A particle in a polyomino of 15 squares with three partitions

· · A · · ·
· B C D E F
G H I J K ·
L M N O · ·

A to O are unit squares. Walls of zero thickness stand between G and L, between J and K and between J and O. Bound the lowest eigenvalue λ of the continuum −∇² in the lettered region, with ψ = 0 on its walls. How much does λ rise when one square is removed?

Bounds, including those on each rise, are rounded outwards (lower ones down, upper ones up). Gaps and rises come from the printed bounds.

Enlarging the region lowers λ, so the enclosing 6×4 box gives λ ≥ π²(1/36 + 1/16) ≥ 0.8910. Rounding it into a disc of the same area 15 also lowers it (Faber–Krahn), so λ ≥ 2.4048²π/15 ≥ 1.211. Along a wall-to-wall chord of length ℓ, the kinetic energy is at least π²/ℓ² per unit probability. Summed over the axis-parallel chords through a point, 1/ℓ² is 1/25 + 1/16 = 41/400 in C; 1/16 + 1/16 = 1/8 in I and N; 1/25 + 1/9 = 34/225 in B; 1/16 + 1/9 = 25/144 in H and M; 1/25 + 1/4 = 29/100 in D and E; 1/16 + 1/4 = 5/16 in J; and no less in A, F, G, K, L and O. So λ ≥ 41π²/400 ≥ 1.011.

The inscribed 3×2 rectangle BCDHIJ gives λ ≤ 13π²/36 ≤ 3.565. A better trial state mixes the normalized ground states of four rectangles, each extended by zero: u₁ on BCDHIJ (3×2, level 3.565), u₂ on BCHIMN (2×3, level 3.565), u₃ on ACIN (1×4, level 10.49) and u₄ on GHIJ (4×1, level 10.49). Where they overlap, (∫uᵢuⱼ, ∫∇uᵢ·∇uⱼ) is (0.656, 1.44) for u₁u₂; (0.607, 1.05) for u₁u₃ and u₂u₄; (0.534, 1.65) for u₁u₄ and u₂u₃; (0.335, 0.415) for u₃u₄. These are rounded to the safe side, and ψ = 10u₁ + 10u₂ + u₃ + u₄ has ∫ψ² ≥ 379.51 and ∫|∇ψ|² ≤ 1130.81, so λ ≤ 2.980.

Hersch's method gives each shared edge its own number p, and adds p∫ψ² over that edge to the energy on one side and −p∫ψ² on the other, which changes nothing in total. Each square then separates into intervals with these Robin coefficients at their ends (∞ at walls), and λ is at least the lowest square's level. The table gives each interval's two coefficients and its ground state, with rounded constants and coordinates measured within the square, and adds up the exact levels, each rounded down.

square | x ends: ground state | y ends: ground state | level ≥
A | (∞, ∞): sin(πx) | (−2.8, ∞): sinh(2.78(1−y)) | 9.869 − 7.720 = 2.149
B | (∞, −0.6): sin(1.05x) | (−0.6, ∞): sin(1.05(1−y)) | 1.108 + 1.108 = 2.216
C | (0.6, 0.8): cos(1.12x − 0.49) | (−0.3, 2.8): sin(0.938(1−y) + 0.32) | 1.244 + 0.879 = 2.123
D | (−0.8, 1.9): sinh(0.556(1−x) + 0.30) | (0, ∞): cos(πy/2) | −0.309 + 2.467 = 2.158
E | (−1.9, 2.8): sinh(1.88(1−x) + 0.82) | (2.8, ∞): sin(2.43(1−y)) | −3.546 + 5.892 = 2.346
F | (−2.8, ∞): sinh(2.78(1−x)) | (∞, ∞): sin(πy) | −7.720 + 9.869 = 2.149
G | (∞, −2.8): sinh(2.78x) | (∞, ∞): sin(πy) | −7.720 + 9.869 = 2.149
H | (2.8, −0.3): sin(0.938x + 0.32) | (0.7, 0.6): cos(1.08y − 0.57) | 0.879 + 1.168 = 2.047
I | (0.3, 1.1): cos(1.07x − 0.27) | (0.8, 0.3): cos(0.981y − 0.68) | 1.148 + 0.962 = 2.110
J | (−1.1, ∞): sinh(0.553(1−x)) | (∞, 0): sin(πy/2) | −0.307 + 2.467 = 2.160
K | (∞, ∞): sin(πx) | (∞, −2.8): sinh(2.78y) | 9.869 − 7.720 = 2.149
L | (∞, −2.8): sinh(2.78x) | (∞, ∞): sin(πy) | −7.720 + 9.869 = 2.149
M | (2.8, −0.1): sin(1.10x + 0.38) | (∞, −0.7): sin(0.921y) | 1.220 + 0.847 = 2.067
N | (0.1, 2.8): sin(1.24(1−x) + 0.42) | (∞, −0.8): sin(0.759y) | 1.527 + 0.576 = 2.103
O | (−2.8, ∞): sinh(2.78(1−x)) | (∞, ∞): sin(πy) | −7.720 + 9.869 = 2.149

Hence λ ≥ 2.047, set by H. Subdividing tightens this. Each row below uses the optimal p on its grid for the lower bound, and Rayleigh–Ritz with piecewise biquadratic functions for the upper one. Graded parts grow as 1:3:5:… from both ends.

parts per side | numbers p | functions | lower | upper | gap/upper | time
1 | 17 | 35 | 2.112 | 2.435 | 13% | 8 ms
2 equal | 94 | 189 | 2.179 | 2.387 | 8.7% | 20 ms
4 equal | 428 | 857 | 2.250 | 2.363 | 4.8% | 40 ms
8 equal | 1816 | 3633 | 2.293 | 2.352 | 2.5% | 0.2 s
8 graded | 1816 | 3633 | 2.318 | 2.344 | 1.1% | 0.2 s
16 graded | 7472 | 14945 | 2.3336 | 2.3415 | 0.34% | 0.9 s

The certificate's 2.047 closes 74% of the gap between Faber–Krahn's 1.211 and the upper bound 2.3415.

Removing a square can only raise λ. The same method encloses the new level, here for seven of the squares, favouring the well-occupied ones, beside the (uncertified) probability that each held before. Rises are measured from [2.3336, 2.3415].

removed | probability | lower | upper | rise
A | 0.4% | 2.437 | 2.450 | 4.0% to 5.0%
B | 6.7% | 3.284 | 3.309 | 40% to 42%
C, which cuts off A | 18% | 3.763 | 3.788 | 60% to 63%
D, which cuts off EFK | 4.8% | 2.810 | 2.827 | 20% to 22%
H, which cuts off G | 20% | 3.928 | 3.950 | 67% to 70%
I | 32% | 6.625 | 6.684 | 182% to 187%
M, which cuts off L | 5.7% | 2.897 | 2.911 | 23% to 25%